Is there a bond in the 2pπ state of FH⁹⁺?

An electron in ℝ³ has H = −½Δ − 9/r_A − 1/r_B in atomic units, with A and B fixed R apart. In ξ = (r_A+r_B)/R and η = (r_B−r_A)/R, the level that becomes 2p in the united atom, 2pπ, has axial angular momentum m = 1, no node in ξ and no node in η. With its energy E(R), does W = E + 9/R have a well, or dip under its limit at infinite R?

Bounds are rounded outwards (lower ones down, upper ones up), with R²E rounded down, distances after "good to" up and chords' coefficients to the nearest. The percentage and the limit on t come from the printed numbers, and are rounded down.

At large R, 2pπ becomes A's n = 2 parabolic state with n₁ = 0, n₂ = 0, at −81/8. There W ≈ −81/8 + 8/R + 2/(27R³) (uncertified), which repels at long range through the charges 1 and 8 of the fragments.

With E = −2p²/R², 2r_Ar_B(H−E) is the sum of X = −∂(ξ²−1)∂ + 1/(ξ²−1) + p²(ξ²−1) − 10Rξ on ξ > 1 and Y = −∂(1−η²)∂ + 1/(1−η²) + p²(1−η²) − 8Rη on |η| < 1. X's lowest eigenvalue α and Y's lowest β grow with p and cancel at the level, so 2pπ lies above a trial energy exactly when α + β > 0 there. On Laguerre and Legendre series, X and Y are diagonal plus a sum of squares. Dropping the squares beyond a cut gives exact floors under α and β, and zeroing the coefficients beyond it gives ceilings. At R = 5.37, cuts at N Laguerre and L Legendre terms give:
N | L | W ≥ | W ≤ | above −81/8?
2 | 2 | −34.79 | −2.66 | undecided
2 | 4 | −27.15 | −5.57 | undecided
2 | 6 | −17.84 | −7.56 | undecided
2 | 8 | −10.60 | −8.42 | undecided
2 | 10 | −8.79 | −8.61 | yes
2 | 12 | −8.65 | −8.63 | yes

By the virial theorem the product RE falls as R grows, with slope −⟨−½Δ⟩. So a floor under E at R keeps W ≥ −81/8 inwards as far as (RE + 9)/(−81/8). From R = 10:
E(10) ≥ −10.23, so RW ≥ 10×(−10.23) + 9 = −93.3, good to 9.22.
E(9.22) ≥ −10.24, so RW ≥ 9.22×(−10.24) + 9 = −85.4128, good to 8.44.
E(8.44) ≥ −10.25, so RW ≥ 8.44×(−10.25) + 9 = −77.51, good to 7.66.
E(7.66) ≥ −10.3, so RW ≥ 7.66×(−10.3) + 9 = −69.898, good to 6.91.
E(6.91) ≥ −10.3, so RW ≥ 6.91×(−10.3) + 9 = −62.173, good to 6.15.
E(6.15) ≥ −10.3, so RW ≥ 6.15×(−10.3) + 9 = −54.345, good to 5.37.
E(5.37) ≥ −10.4, so RW ≥ 5.37×(−10.4) + 9 = −46.848, good to 4.63.
E(4.63) ≥ −10.4, so RW ≥ 4.63×(−10.4) + 9 = −39.152, good to 3.87.
E(3.87) ≥ −10.4, so RW ≥ 3.87×(−10.4) + 9 = −31.248, good to 3.09.
E(3.09) ≥ −10.5, so RW ≥ 3.09×(−10.5) + 9 = −23.445, good to 2.32.
E(2.32) ≥ −10.6, so RW ≥ 2.32×(−10.6) + 9 = −15.592, good to 1.54.
E(1.54) ≥ −10.8, so RW ≥ 1.54×(−10.8) + 9 = −7.632, good to 0.76.
E(0.76) ≥ −11.3, so RW ≥ 0.76×(−11.3) + 9 = 0.412, which isn't negative.
These 13 steps (0.1 s) prove W ≥ −81/8 for all R ≤ 10. They exclude neither a well above −81/8 nor one beyond 10. The 8/R alone would allow steps of 8/(81/8) ≈ 0.79; the first is 0.78, and the shortest but the last 0.74.

As the lowest level of its symmetry, 2pπ also has a concave R²E, since in lengths scaled by R it is the minimum of expectation values that are linear in R. So its chords are floors, and 6 of them (with coefficients shown rounded) do the same work:
0 to 0.5: R²E from 0 to −2.92, so W ≥ 3.16/R ≥ 6.320
0.5 to 1: R²E from −2.92 to −11.06, so W ≥ 5.22/R² − 7.28/R ≥ −2.060
1 to 2: R²E from −11.06 to −42.47, so W ≥ 20.35/R² − 22.41/R ≥ −6.170
2 to 5: R²E from −42.47 to −258.12, so W ≥ 101.297/R² − 62.8833/R ≥ −9.760
5 to 7: R²E from −258.12 to −503.12, so W ≥ 354.38/R² − 113.5/R ≥ −9.088
7 to 10: R²E from −503.12 to −1022.5, so W ≥ 708.767/R² − 164.127/R ≥ −9.502

At R = 5.37, E ≤ −10.310 lies at least 0.185 under −81/8, which is at least 11% of the repulsion 9/5.37. Multiplying both charges by t and dividing R by t multiplies E by t² and the repulsion by t³, so 2pπ would dip under its limit for t < 0.11.